When does the finite-range well r⁶ first bind in the s wave? Pointwise and averaged bounds

Take H = −∇² − g v(r) (ħ = 1, mass ½) in the continuum in three dimensions, with v(r) = r⁶ for r < 1 and v = 0 beyond. Bound states with ℓ = 0 appear at g = g₁, g₂, …. Write the radial function at zero energy as f, and bound g₁ by iterating from f₀ = 1 − r²/3. Compare the start 1 − r⁴/5, and the case of ℓ = 1.

Bounds are rounded outwards (lower ones down, upper ones up), and Temple's parameter ρ is rounded down. Errors and gaps come from the printed numbers.

Let h = Gf be the bounded solution of −h″ − 2h′/r = v f on r ≤ 1 with h′(1) = −h(1), which joins on to the radial function 1/r outside. G has a positive kernel and eigenvalues 1/gⱼ, so g₁ lies between the extremes of f/Gf for any positive f (Collatz–Wielandt). Put fₙ₊₁ = Gfₙ.

v f₀ = r⁶ − r⁸/3
f₁ = 11/120 − r⁸/72 + r¹⁰/330
f₀/f₁ has its minimum (2/3)/(8/99) = 33/4 = 8.25 at r = 1, and has its maximum 1/(11/120) = 120/11 ≈ 10.909 at r = 0. Indeed f₀ − (33/4)f₁ = (1 − r²)²(117 + 74r² + 31r⁴ − 12r⁶)/480 ≥ 0.
v f₁ = 11r⁶/120 − r¹⁴/72 + r¹⁶/330
f₂ = 409/38016 − 11r⁸/8640 + r¹⁶/19584 − r¹⁸/112860
f₁/f₂ has its minimum (8/99)/(914/95931) = 3876/457 ≈ 8.4814 at r = 1, and has its maximum (11/120)/(409/38016) = 17424/2045 ≈ 8.5203 at r = 0. Indeed f₁ − (3876/457)f₂ = (1 − r²)²(3029 + 6058r² + 9087r⁴ + 12116r⁶ − 7229r⁸ − 4638r¹⁰ − 2047r¹² + 544r¹⁴)/7238880 ≥ 0.

G is symmetric, so aᵢ₊ⱼ = ∫₀¹ r² v fᵢ fⱼ dr depends only on i + j, and each aₖ/aₖ₊₁ is a Rayleigh quotient above g₁.
a₀ = 1/9 − 2/33 + 1/117 = 76/1287 ≈ 0.05905206
a₁ = 11/1080 − 1/360 − 1/1224 + 91/225720 − 1/20790 = 424/61047 ≈ 0.006945468, a₀/a₁ = 128877/15158 ≈ 8.502243
a₂ ≈ 0.000818014706, a₁/a₂ ≈ 8.490640
a₃ ≈ 0.0000963470453, a₂/a₃ ≈ 8.490294
a₄ ≈ 0.0000113479195, a₃/a₄ ≈ 8.490283

Temple's inequality needs a number ρ ≤ g₂. Here Tr G = ∫₀¹ r v dr = 1/8 = 0.125, so g₁ ≤ a₁/a₂ ≤ 8.491 gives g₂ ≥ 1/(1/8 − 1/8.491) ≥ 138. With ρ = 138, g₁ ≥ (ρaₖ₊₁ − aₖ)/(ρaₖ₊₂ − aₖ₊₁) if the numerator is positive, and k = 0 gives about 0.8994226/0.1059406. The row for fₙ gives the extremes of fₙ₋₁/fₙ, and then Temple's lower and Rayleigh's upper bound from the unrounded moments up to a₂ₙ, each pair with its relative gap.

iterate | least ratio | greatest | gap/g₁ | Temple | Rayleigh | gap/g₁
f₁ | 8.25 | 10.91 | 31% | 8.48987 | 8.49064 | 0.0091%
f₂ | 8.4814 | 8.521 | 0.47% | 8.49028201 | 8.49028273 | 8.5×10⁻⁶%

A validated node count gives 8.490282366 < g₁ < 8.490282367, and g₂ ≈ 263.9. Measured from the middle of that interval, the last step divided the least ratio's error by 27 and Rayleigh's by 980.

Starting instead from f₀ = 1 − r⁴/5:
v f₀ = r⁶ − r¹⁰/5
f₁ = 13/120 − r⁸/72 + r¹²/780
f₀/f₁ has its minimum (4/5)/(56/585) = 117/14 ≈ 8.3571 at r = 1, and has its maximum 1/(13/120) = 120/13 ≈ 9.2308 at r = 0. Indeed f₀ − (117/14)f₁ = (1 − r⁴)²(53 − 6r⁴)/560 ≥ 0.
v f₁ = 13r⁶/120 − r¹⁴/72 + r¹⁸/780
f₂ = 4769/374400 − 13r⁸/8640 + r¹⁶/19584 − r²⁰/327600
f₁/f₂ has its minimum (56/585)/(2356/208845) = 4998/589 ≈ 8.4856 at r = 1, and has its maximum (13/120)/(4769/374400) = 40560/4769 ≈ 8.5049 at r = 0. Indeed f₁ − (4998/589)f₂ = (1 − r⁴)²(9063 + 18126r⁴ − 14021r⁸ + 952r¹²)/36753600 ≥ 0.
a₀ = 1/9 − 2/65 + 1/425 = 4112/49725 ≈ 0.08269482
a₁ = 13/1080 − 1/600 − 1/1224 + 19/98280 − 1/97500 = 19552/2008125 ≈ 0.009736446, a₀/a₁ = 134925/15886 ≈ 8.493327
a₂ ≈ 0.00114676245, a₁/a₂ = 98818863/11638925 ≈ 8.490377
So a₁/a₂ gives g₁ ≤ 8.490378, an error of 0.0011% instead of 0.0042%, and f₁/f₂ lies between 8.4855 and 8.505, a gap of 0.23% instead of 0.47%.

For ℓ = 1, the radial function is r f, −h″ − 4h′/r = v f with h′(1) = −3h(1), and aᵢ₊ⱼ = ∫₀¹ r⁴ v fᵢ fⱼ dr. From f₀ = 1 − 3r²/5:
v f₀ = r⁶ − 3r⁸/5
f₁ = 13/600 − r⁸/88 + 3r¹⁰/650
f₀/f₁ has its minimum (2/5)/(32/2145) = 429/16 = 26.8125 at r = 1, and has its maximum 1/(13/600) = 600/13 ≈ 46.154 at r = 0. Indeed f₀ − (429/16)f₁ = 3(1 − r²)²(447 + 254r² + 61r⁴ − 132r⁶)/3200 ≥ 0.
v f₁ = 13r⁶/600 − r¹⁴/88 + 3r¹⁶/650
f₂ = 619/823680 − 13r⁸/52800 + r¹⁶/26752 − r¹⁸/81900
f₁/f₂ has its minimum (32/2145)/(454/855855) = 6384/227 ≈ 28.123 at r = 1, and has its maximum (13/600)/(619/823680) = 89232/3095 ≈ 28.831 at r = 0. Indeed f₁ − (6384/227)f₂ = (1 − r²)²(10358 + 20716r² + 31074r⁴ + 41432r⁶ − 34673r⁸ − 20886r¹⁰ − 7099r¹² + 6688r¹⁴)/19476600 ≥ 0.
a₀ = 1/11 − 6/65 + 3/125 = 404/17875 ≈ 0.02260140
a₁ = 13/6600 − 1/1000 − 1/1672 + 109/200200 − 9/74750 = 2008/2523675 ≈ 0.0007956651, a₀/a₁ = 926877/32630 ≈ 28.40567
a₂ ≈ 0.000028136269, a₁/a₂ ≈ 28.27898
a₃ ≈ 9.9531607×10⁻⁷, a₂/a₃ ≈ 28.26868
a₄ ≈ 3.5210246×10⁻⁸, a₃/a₄ ≈ 28.26780
Tr G = 1/24 ≈ 0.041667 and g₁ ≤ a₁/a₂ ≤ 28.28 allow ρ = 158. Temple's quotient at f₂ is about 0.0001291237/(4.567903×10⁻⁶), so the moments give 28.26760 ≤ g₁ ≤ 28.267797, while f₁/f₂ lies between 28.12 and 28.84. These gaps are 0.00070% and 2.5% of the node count's g₁ ≈ 28.2677.